A spin-5 Bose gas with collision energies 2, 0, 3, 1, 1, 4: bounds for all particle numbers

N bosons of spin f = 5 share one spatial mode, so each has 11 states. With n_F the number of pairs of total spin F = 0, 2, 4, 6, 8, 10,
H = 2 n₀ + 3 n₄ + n₆ + n₈ + 4 n₁₀.
Bound the ground-state energy E_N for every N, and the energy per pair e = lim 2E_N/N².

Bounds are rounded outwards (lower ones down, upper ones up), and the certificate's constant and x_F terms down. Gaps and percentages come from the printed numbers.

The energy per pair is linear in the fractions x_F of pairs with each F, and any condensate bounds it from above. In one Zeeman state the x_F are squared Clebsch–Gordan coefficients, and the energies are about 4 for |5⟩, 2.579 for |4⟩, 2.254 for |3⟩, 2.604 for |2⟩, 2.155 for |1⟩ and 2.257 for |0⟩. The lowest has x = (0, 25/143, 20/143, 28/187, 504/2717, 1470/4199). Among all superpositions of two Zeeman states, the following have the two lowest interior minima. The state √p |4⟩ + √(1 − p) |−3⟩ has at most (49/19) p² + (728/323) (1 − p)² + 1.34684 p(1 − p), which is at most 1.5374 at p = 0.453. The state √p |3⟩ + √(1 − p) |−1⟩ has at most (728/323) p² + 2.15515 (1 − p)² + 2.37807 p(1 − p), which is at most 1.6956 at p = 0.476. Varying all 11 amplitudes gives e ≤ 1.4944, with x ≈ (0.001, 0.176, 0.001, 0.292, 0.308, 0.222).

For k = 1, …, 10, the rank-k multipole's square, N + 2 Σ R_k(F) n_F with the 6j symbol R_k(F) = 11{5 5 F; 5 5 k}, isn't negative. So G_k = Σ R_k(F) x_F ≥ −1/(N − 1), which tends to 0. Minimizing over the x_F under such conditions bounds e from below. Start from e ≥ 0 at x₂ = 1, and each time impose the violated one that gains most. Bounds come from the unrounded minima.
1. G₁ = (−30 x₀ − 27 x₂ − 20 x₄ − 9 x₆ + 6 x₈ + 25 x₁₀)/30 is −0.9 there. Imposing G₁ ≥ 0 gives e ≥ 0.8181, at x₂ = 2/11 and x₈ = 9/11. In its place, G₈ (which was −0.45) would give 0.5618, G₃ (which was −0.45) would give 0.5432 and G₆ (which was −0.38) would give 0.5233.
2. G₂ = (390 x₀ + 277 x₂ + 60 x₄ − 149 x₆ − 174 x₈ + 225 x₁₀)/390 is −0.236 there. Imposing G₂ ≥ 0 gives e ≥ 1.1567, at x₂ = 75/286, x₈ = 125/209 and x₁₀ = 69/494. In its place, G₃ (which was −0.36) would give 1.0975 and G₈ (which was −0.042) would give 0.8546.
3. G₃ = (−2730 x₀ − 1232 x₂ + 805 x₄ + 1036 x₆ − 924 x₈ + 900 x₁₀)/2730 is −25/91 there. Imposing G₃ ≥ 0 gives e ≥ 1.4853, at x₂ ≈ 0.175, x₆ ≈ 0.294, x₈ ≈ 0.311 and x₁₀ ≈ 0.220. In its place, G₈ (which was −0.088) would give 1.2624.
All 10 now hold. As Σ x_F = 1,
2 x₀ + 3 x₄ + x₆ + x₈ + 4 x₁₀ ≥ 1.48529 + 1.8464 G₁ + 1.0083 G₂ + 1.1959 G₃ + 2.54871 x₀ + 2.23788 x₄,
so for every N, 1.48529 N(N − 1) − 4.0506 N ≤ 2E_N ≤ 1.4944 N(N − 1). This certificate is rounded. The unrounded one, which isn't printed, proves the stronger 1.4853.

Unrounded, the best condensate has, for k ≤ 8, G₁ ≈ 0, G₂ ≈ 0.0050, G₃ ≈ 0, G₄ ≈ 0.15, G₅ ≈ 0.057, G₆ ≈ 0.017, G₇ ≈ 0.25, G₈ ≈ 0.039. With its energy rounded up to 1.4944, the excess of 0.00911 over 1.48529 comes from the certificate's terms (multiplier times value in the unrounded state), led by 1.0083·0.00502 for G₂ (56%), 2.23788·0.000976 for x₄ (24%) and 2.54871·0.000705 for x₀ (20%).

Any q of the bosons have at least the q-particle ground energy, so that energy per pair also bounds e. It can be taken for the plain H, or after subtracting the best multiples of the G_k.
q | levels | e ≥, plain | e ≥, with G_k | gap | time
2 | 6 | 0.0000 | 1.4853 | 1.4% | 2 ms
3 | 18 | 0.6692 | 1.4853 | 1.4% | 0.1 s
4 | 55 | 0.8208 | 1.4853 | 1.4% | 0.2 s
6 | 338 | 1.0197 | 1.4853 | 1.4% | 0.7 s
Gaps are shares of 13/6 − 1.4944, the gain over the mean pair energy. So 1.4853 ≤ e ≤ 1.4944, with the lower bound from the unrounded certificate. With the energy capped at that upper bound, the linear program proves that the optimal condensate has x₀ ≤ 0.004 and a spin per boson, √(30 G₁), of at most 0.39.

At finite N, the bounds on E_N are:
N | ≥ (same certificate) | ≥ (linear program at this N) | ≤ (diagonalization) | ≤ (condensate)
5 | 4.7 | 6.7 | 9.7 | 15.0
6 | 10.1 | 11.1 | 15.3 | 22.5
8 | 25.3 | 25.3 | 33.1 | 41.9
9 | 35.2 | 35.2 | 44.2 | 53.8
12 | 73.7 | 73.7 | 85.5 | 98.7